Hydrogen at the focus of a hard half spheroid

Let r₁ and r₂ be the distances from z = −1 and z = 1 on the axis. An electron is kept to r₁ + r₂ < 3 and z > 0, with ψ = 0 on the boundary and H = −½∇² − 1/r₂, in atomic units. Enclose E, the lowest level with L_z = 1, in the 3D continuum.

Bounds are rounded outwards (lower ones down, upper ones up), as are the least and greatest ratios before they are added. Gaps come from the printed numbers.

Removing the wall gives E ≥ −1/8. The ball of radius 0.5 about the nucleus fits inside, so a local-energy bound in it gives E ≤ 36.66. The ball of radius 1.5 contains the cavity, so a local-energy bound in it gives E ≥ 3.2310.

With ξ, η = (r₁ ± r₂)/2 and ψ = (x + iy) f(ξ)g(η), 2r₁r₂(H − ε)ψ/ψ = α(ξ) + β(η), where
  αf = (1 − ξ²)f″ − 4ξf′ − (2εξ² + 2ξ)f,
  βg = (η² − 1)g″ + 4ηg′ + (2εη² − 2η)g.
For positive f and g that vanish at the wall, min α + min β ≥ 0 proves E ≥ ε, and max α + max β ≤ 0 proves E ≤ ε, since (H − ε)ψ/ψ then has one sign (Barta). Put ξ = 1 + ½t in f and η = 1 − t in g, with derivatives in t from now on. When a quotient's numerator and denominator are expanded in t^j(1 − t)^(n − j), it is a weighted mean of the ratios of their coefficients.

At ε = 8.9:
  αf = −(4t + t²)f″ − (8 + 4t)f′ − (19.8 + 18.8t + 4.45t²)f, and a finite α needs f″(1) = −(12/5)f′(1),
  f = (1 − t)(21 − 8t − 5t² + 2t³) = 21 − 29t + 3t² + 7t³ − 2t⁴,
  α = (−183.8 + 39.6t + 65.95t² + 34t³ − 15.35t⁴ − 8.9t⁵)/(21 − 8t − 5t² + 2t³),
  with ratios −183.8/21 ≈ −8.752, −879.4/97 ≈ −9.066, −1613.65/173 ≈ −9.327, −1368.55/149 ≈ −9.185, −510.1/62 ≈ −8.227, −68.5/10 ≈ −6.850.
  βg = −(2t − t²)g″ − (4 − 4t)g′ + (15.8 − 33.6t + 17.8t²)g, and a finite β needs g″(1) = 0,
  g = (1 − t)(4 + 10t + 5t² − 6t³ − 3t⁴ + 2t⁵) = 4 + 6t − 5t² − 11t³ + 3t⁴ + 5t⁵ − 2t⁶,
  β = (39.2 + 83.6t + 88.2t² − 128.8t³ − 16.8t⁴ + 133.6t⁵ − 120.6t⁶ + 35.6t⁷)/(4 + 10t + 5t² − 6t³ − 3t⁴ + 2t⁵),
  with ratios 39.2/4 ≈ 9.800, 358/38 ≈ 9.421, 1413/149 ≈ 9.483, 2938.2/309 ≈ 9.509, 3394/363 ≈ 9.350, 2269.6/241 ≈ 9.417, 798/84 ≈ 9.500, 114/12 ≈ 9.500.
Since −9.33 + 9.34 > 0, E ≥ 8.9.

At ε = 9.4:
  αf = −(4t + t²)f″ − (8 + 4t)f′ − (20.8 + 19.8t + 4.7t²)f,
  f = (1 − t)(21 − 7t − 7t² + 3t³) = 21 − 28t + 10t³ − 3t⁴,
  α = (−212.8 + 65.8t + 41.5t² + 25.1t³ − 26.5t⁴ − 14.1t⁵)/(21 − 7t − 7t² + 3t³),
  with ratios −212.8/21 ≈ −10.133, −998.2/98 ≈ −10.186, −1823.3/175 ≈ −10.419, −1583.6/150 ≈ −10.557, −652.6/62 ≈ −10.526, −121/10 ≈ −12.100.
  βg = −(2t − t²)g″ − (4 − 4t)g′ + (16.8 − 35.6t + 18.8t²)g,
  g = (1 − t)(4 + 11t + 5t² − 4t³ − 6t⁴ + 3t⁵) = 4 + 7t − 6t² − 9t³ − 2t⁴ + 9t⁵ − 3t⁶,
  β = (39.2 + 114.4t − 4.4t² + 107.6t³ − 314.4t⁴ + 350.8t⁵ − 219.6t⁶ + 56.4t⁷)/(4 + 11t + 5t² − 4t³ − 6t⁴ + 3t⁵),
  with ratios 39.2/4 ≈ 9.800, 388.8/39 ≈ 9.969, 1505.2/155 ≈ 9.711, 3173.6/326 ≈ 9.735, 3732/388 ≈ 9.619, 2548.4/260 ≈ 9.802, 908/91 ≈ 9.978, 130/13 ≈ 10.000.
Since −10.13 + 10.00 < 0, E ≤ 9.4.

Polynomials fitted to flatten α and β do better, and are checked exactly. Numerical solutions guide the fits and each ε. The ranges are taken at ε ≈ E, and gaps are relative to the rise 9.26 above the free level. Degree 2 gave no enclosure.
degree | range of α | range of β | lower | upper | relative gap | seconds
3 | 3.5 | 3.6 | 7.5 | 13.6 | 0.66 | 0.2
4 | 0.20 | 1.1 | 8.89 | 9.56 | 0.072 | 0.2
6 | 0.0021 | 0.022 | 9.125 | 9.137 | 0.0013 | 0.1
8 | 1.2e-5 | 6.1e-4 | 9.13101 | 9.13132 | 3.3e-5 | 0.2
11 | 1.8e-9 | 1.6e-6 | 9.13116238 | 9.13116315 | 8.3e-8 | 0.2
15 | 5.3e-14 | 3.8e-9 | 9.1311627621 | 9.1311627640 | 2.1e-10 | 0.3
α and β approach the separation constants −9.608 and 9.608 (uncertified).

Varying the wall's ξ:
wall's ξ | lower | upper
1.35 | 13.64478 | 13.64479
1.5 | 9.13116 | 9.13117
1.7 | 6.02676 | 6.02677
1.9 | 4.29647 | 4.29648